Quantum free energy of scalar vibrations on a three-dimensional net with coordination 2, 3, 4 and 5 at T = 1/8

The infinite net has sites A, B, C and D in each cell (r₁,r₂,r₃). The bonds are A–B, A–D(0,−1,0), B–B(0,0,1), B–C(1,0,0), B–D, C–C(0,0,1), C–D and their translates, where a bare letter means cell 0. Each site has one displacement u, with mass 1 on A, B, C and 2 on D. Bonds have energy ½κ(u − u′)², with κ = 1 on every bond. With ħ and Boltzmann's constant 1, bound W, the excess of the quantum over the classical free energy per mode.

Bounds are rounded outwards (lower ones down, upper ones up), and the gaps between them come from the printed numbers.

W is the mean of g = T ln(sinh y/y), y = 4√x, over the eigenvalues x = ω² of D, the matrix of force constants with each row divided by the mass of its site. As a sum of T ln(1 + x/ν²) over Matsubara frequencies ν, g(x) has derivatives of alternating sign. The absolute entries of D map the site weights (1, 5, 3, 1) to (8, 40, 24, 6), at most 8 times as much, so x ≤ 8.

Site A has one spring to mass 2 and one spring to mass 1, so Dᵢᵢ = 2 and (D²)ᵢᵢ = 2² + 1/2 + 1 = 11/2.
Site B has one spring to mass 2 and four springs to mass 1, so Dᵢᵢ = 5 and (D²)ᵢᵢ = 5² + 1/2 + 4×1 = 59/2.
Site C has one spring to mass 2 and three springs to mass 1, so Dᵢᵢ = 4 and (D²)ᵢᵢ = 4² + 1/2 + 3×1 = 39/2.
Site D has three springs to mass 1, so Dᵢᵢ = 3/2 and (D²)ᵢᵢ = (3/2)² + 3×1/2 = 15/4.

For k = 0, 1, …, the moments mₖ = ⟨xᵏ⟩ begin 1, 25/8, 233/16, 2605/32, 32049/64, 417925/128, 5667113/256, 79021597/512. The means of (8 − x)xᵏ begin 39/8, 167/16, 1123/32, 9631/64, 94859/128, 1019687/256.

A Gauss, Radau or Lobatto rule replaces the spectrum by a few weighted nodes with the same moments up to order K, fixing none, one or both ends of x's range as nodes. The others are the roots of a polynomial that is orthogonal under the weight which vanishes at those ends. The rule integrates a Hermite interpolant of g, whose remainder has one sign, so rules with a node at 0 give lower bounds and the others upper bounds.
K = 1: Lobatto gives (39/64) g(0) + (25/64) g(8), so W ≥ 0.400.
   Gauss gives g(25/8), so W ≤ 0.553.
K = 2: Radau gives (307/932) g(0) + (625/932) g(233/50), so W ≥ 0.485.
   Radau gives 0.8321 g(167/78) + (307/1828) g(8) ≈ 0.353 + 0.172, so W ≤ 0.525.
K = 3: Lobatto gives 0.2213 g(0) + 0.66936 g(1123/334) + 0.1093 g(8) ≈ 0 + 0.38897 + 0.11196, so W ≥ 0.500.
   Gauss, from the roots of 614x² − 4595x + 5418, gives 0.63555 g(1.466) + 0.36445 g(6.017) ≈ 0.2044 + 0.3114, so W ≤ 0.516.
K = 4: Radau, from the roots of 5418x² − 48565x + 85174, gives 0.1445 g(0) + 0.59745 g(2.3923) + 0.25805 g(6.5714) ≈ 0 + 0.27417 + 0.23331, so W ≥ 0.5074.
   Radau, from the roots of 7954x² − 47017x + 43406, gives 0.51554 g(1.145) + 0.4146530 g(4.766134) + 0.069803 g(8) ≈ 0.13745 + 0.30438 + 0.07150, so W ≤ 0.5134.
K = 5: Lobatto, from the roots of 43406x² − 314115x + 430328, gives 0.099503 g(0) + 0.52746 g(1.8355) + 0.31839 g(5.401) + 0.054645 g(8) ≈ 0 + 0.20018 + 0.25365 + 0.05597, so W ≥ 0.5098.
   Gauss, from the roots of 24616x³ − 289550x² + 902613x − 607990, gives 0.42006 g(0.9281) + 0.41289 g(3.764) + 0.16705 g(7.071) ≈ 0.0951 + 0.2590 + 0.1583, so W ≤ 0.5124.
K = 6: Radau, from the roots of 1215980x³ − 16098892x² + 60683375x − 58263106, gives 0.07002 g(0) + 0.4640 g(1.469) + 0.3382 g(4.463) + 0.1278 g(7.307) ≈ 0 + 0.1494 + 0.2377 + 0.1236, so W ≥ 0.5107.
   Radau, from the roots of 1370212x³ − 13481124x² + 34659493x − 19456566, gives 0.3458 g(0.7784) + 0.3902 g(3.020) + 0.22176 g(6.0401) + 0.04224 g(8) ≈ 0.06804 + 0.21067 + 0.18994 + 0.04327, so W ≤ 0.5120.

Gaps are relative to the last row's midpoint, W ≈ 0.512, and some odd K are skipped.
K | W ≥ | W ≤ | gap/W
6 | 0.5107 | 0.5120 | 0.25%
7 | 0.51116 | 0.51172 | 0.11%
8 | 0.51143 | 0.51166 | 0.045%
10 | 0.511564 | 0.511614 | 0.0098%
12 | 0.511584 | 0.511599 | 0.0029%
14 | 0.5115901 | 0.5115938 | 0.00072%
16 | 0.5115916 | 0.5115928 | 0.00023%
These rules and 16 exact moments took 0.2 s. The Wigner–Kirkwood series begins 25/24 − 233/90 + 8336/567 − 18992/175 ≈ −95.37, with growing terms. At K = 8, knowing only x ≤ 16 gives W ≤ 0.51169, and having no ceiling W ≤ 0.51172, which multiply the gap by 1.1 and 1.3.

The derivatives of √x and ln x alternate too, so the K = 16 rules put the zero-point energy per mode at 0.82200 ≤ ⟨ω⟩/2 ≤ 0.82245. For the classical free energy T⟨ln(ω/T)⟩ they give only the upper bound 0.3108, since the lower rule has a node at ω = 0.